Is there a complete gap above band 2 of a square lattice with plane group p4?

An atom in the infinite continuum has H = −∇² + V with

V = −2 (cos 2x + cos 2y) − 1.5 [cos(2x + y) + cos(x − 2y)] + 2 [cos(2x − y) + cos(x + 2y)].

Lengths are in units of a/2π and energies of (2πħ/a)²/2m, for a square of side a. Reciprocal vectors G = (h, j) have integer entries, and |G|² = h² + j². Bound Δ = min E₃(k) − max E₂(k), over the whole Brillouin zone of the primitive cell.

Bounds are rounded outwards (lower ones down, upper ones up), and squared distances are rounded up. Percentages and bounds on Δ come from the printed numbers, unless marked “before rounding” or “by slope”.

Term by term V ≥ −(2×2 + 1.5×2 + 2×2) = −11, and subdividing the cell proves V ≥ v = −5.19. Treated as separate oscillators (uncertified), the wells give no gap above band 2, to the digits shown.

well at (in units of π) | per primitive cell | V | curvatures κ | quanta √(2κ) | lowest level
(0.78, 0.19) | 4 | −5.18 | 9.21, 15.6 | 4.29, 5.59 | −0.24
(1, 1) | 1 | −5.00 | 10.5, 10.5 | 4.58, 4.58 | −0.42
(0, 0) | 1 | −3.00 | 5.50, 5.50 | 3.32, 3.32 | 0.32

Symmetry and time reversal leave 1/4 of the zone, a triangle with corners Γ = (0, 0), M = (1/2, 1/2) and M′ = (1/2, −1/2), where |k|² ≤ 1/2. Plane waves up to a cutoff give upper bounds. On the rest H(k) ≥ d(G) = (|G| − |k|max)² − 5.19. If every d exceeds −0.8, subtracting Σ V|G⟩⟨G|V/(d + 0.8) over them (Schur) gives a lower matrix, whose levels below −0.8 are lower bounds at every k. Where a coarse search puts the edges, the two matrices give:

G² up to | waves | least d | E₂ at Γ | E₃ at M
2 | 9 | (√4 − 0.707)² − 5.19 ≈ −3.5 | ≤ −0.249, no lower bound | ≤ 0.003, no lower bound
5 | 21 | (√8 − 0.707)² − 5.19 ≈ −0.7 | [−30.030, −0.849] | [−28.599, −0.780]
13 | 45 | (√16 − 0.707)² − 5.19 ≈ 5.7 | [−1.411, −1.355] | [−1.172, −1.123]
29 | 97 | (√32 − 0.707)² − 5.19 ≈ 19.3 | [−1.37955, −1.37905] | [−1.14799, −1.14768]
53 | 177 | (√58 − 0.707)² − 5.19 ≈ 42.5 | [−1.379363, −1.379360] | [−1.147913, −1.147910]

With 177 waves, the symmetry points and corners show that Δ ≤ −1.147 + 1.38 = 0.233:

k | levels for V = 0 | lower bands, roughly | E₂ | E₃
Γ | 0, 1 (×4) | −1.57 | [−1.380, −1.379] | [−0.946, −0.945]
X = (1/2, 0) | 1/4 (×2), 5/4 (×4) | −1.48 | [−1.446, −1.445] | [−1.028, −1.027]
M | 1/2 (×4) | −1.42 | [−1.423, −1.422] | [−1.148, −1.147]

In between, use that H(k) − |k|² is affine in k. Cut the domain into six cells and freeze the two lowest states of each centre. Their top Ritz value is at least E₂ and convex in k, so the corners prove E₂ ≤ −1.332:

corners | top Ritz value there
Γ, (1/4, 0), (1/4, −1/4) | −1.336, −1.377, −1.363
Γ, (1/4, 1/4), (1/4, 0) | −1.336, −1.363, −1.378
(1/4, −1/4), (1/2, 0), M′ | −1.361, −1.375, −1.332
(1/4, 0), (1/4, 1/4), (1/2, 0) | −1.380, −1.356, −1.405
(1/4, 0), (1/2, 0), (1/4, −1/4) | −1.380, −1.405, −1.356
(1/4, 1/4), M, (1/2, 0) | −1.361, −1.332, −1.375

For E₃, cut the domain afresh, and in each cell add to the lower matrix a large multiple of the projector on the centre's two lowest states. That has rank two, so the least eigenvalue μ is still at most E₃. For any point c, μ − |k − c|² is concave in k, so its least value at the corners bounds the whole cell. With rounded entries this gives E₃ ≥ −1.173:

corners | μ there | c | squared distance to c | least difference
Γ, (1/4, 1/4), (1/2, 0) | −0.950, −1.046, −1.052 | (0.35, 0.09) | 0.131, 0.036, 0.031 | −1.083
Γ, (1/2, 0), (1/4, −1/4) | −0.949, −1.059, −1.048 | (0.36, −0.09) | 0.138, 0.028, 0.038 | −1.087
(1/4, −1/4), (1/2, −1/4), M′ | −1.052, −1.096, −1.172 | (0.49, −0.49) | 0.116, 0.058, 0.001 | −1.173
(1/4, −1/4), (1/2, 0), (1/2, −1/4) | −1.062, −1.035, −1.090 | (0.43, −0.24) | 0.033, 0.063, 0.005 | −1.098
(1/4, 1/4), (1/2, 1/4), (1/2, 0) | −1.062, −1.091, −1.030 | (0.43, 0.25) | 0.033, 0.005, 0.068 | −1.098
(1/4, 1/4), M, (1/2, 1/4) | −1.053, −1.172, −1.095 | (0.49, 0.49) | 0.116, 0.001, 0.058 | −1.173

Conversely, E₂ ≥ −1.379363 at Γ and E₃ ≤ −1.147910 at M, so Δ ≤ 0.231453. The slack is the distance to that, as a share of its size. Now bisect the worst cell repeatedly, each half keeping its parent's bound if that is better. Here the corner values and distances aren't rounded. For comparison, the last column uses only that √(E + 5.19) has slope at most 1 in k, with at least as many cells.

cells | max E₂ ≤ | min E₃ ≥ | Δ ≥ | slack | time | Δ ≥, by slope
1 + 1 | −1.161 | −1.460 | −0.299 | 229% | 36 ms | −3.803
6 + 6 | −1.332 | −1.172 | 0.160 | 31% | 0.2 s | −1.679
24 + 24 | −1.3740 | −1.1480 | 0.2260 | 2.4% | 0.9 s | −0.654
100 + 100 | −1.379350 | −1.147913 | 0.231437 | 0.0069% | 4.0 s | −0.151

So 0.231437 ≤ Δ ≤ 0.231453, and the gap is complete. Before rounding, the cutoff's uncertainty in the two levels behind the upper bound makes up 22% of this interval. Discarding the cells whose bounds rule them out puts the maximum within 0.016 of Γ and the minimum within 0.002 of M, up to symmetry, so the gap is indirect.

The same proof at other depths gives:

V scaled by | max E₂ | min E₃ | Δ
0.25 | [0.585, 0.586] | [0.345, 0.346] | [−0.241, −0.239]
0.5 | [0.008, 0.009] | [−0.029, −0.028] | [−0.038, −0.036]
0.75 | [−0.656, −0.654] | [−0.541, −0.540] | [0.113, 0.116]
1 | [−1.379363, −1.379350] | [−1.147913, −1.147910] | [0.231437, 0.231453]

The gap opens between 0.5 and 0.75 times this depth.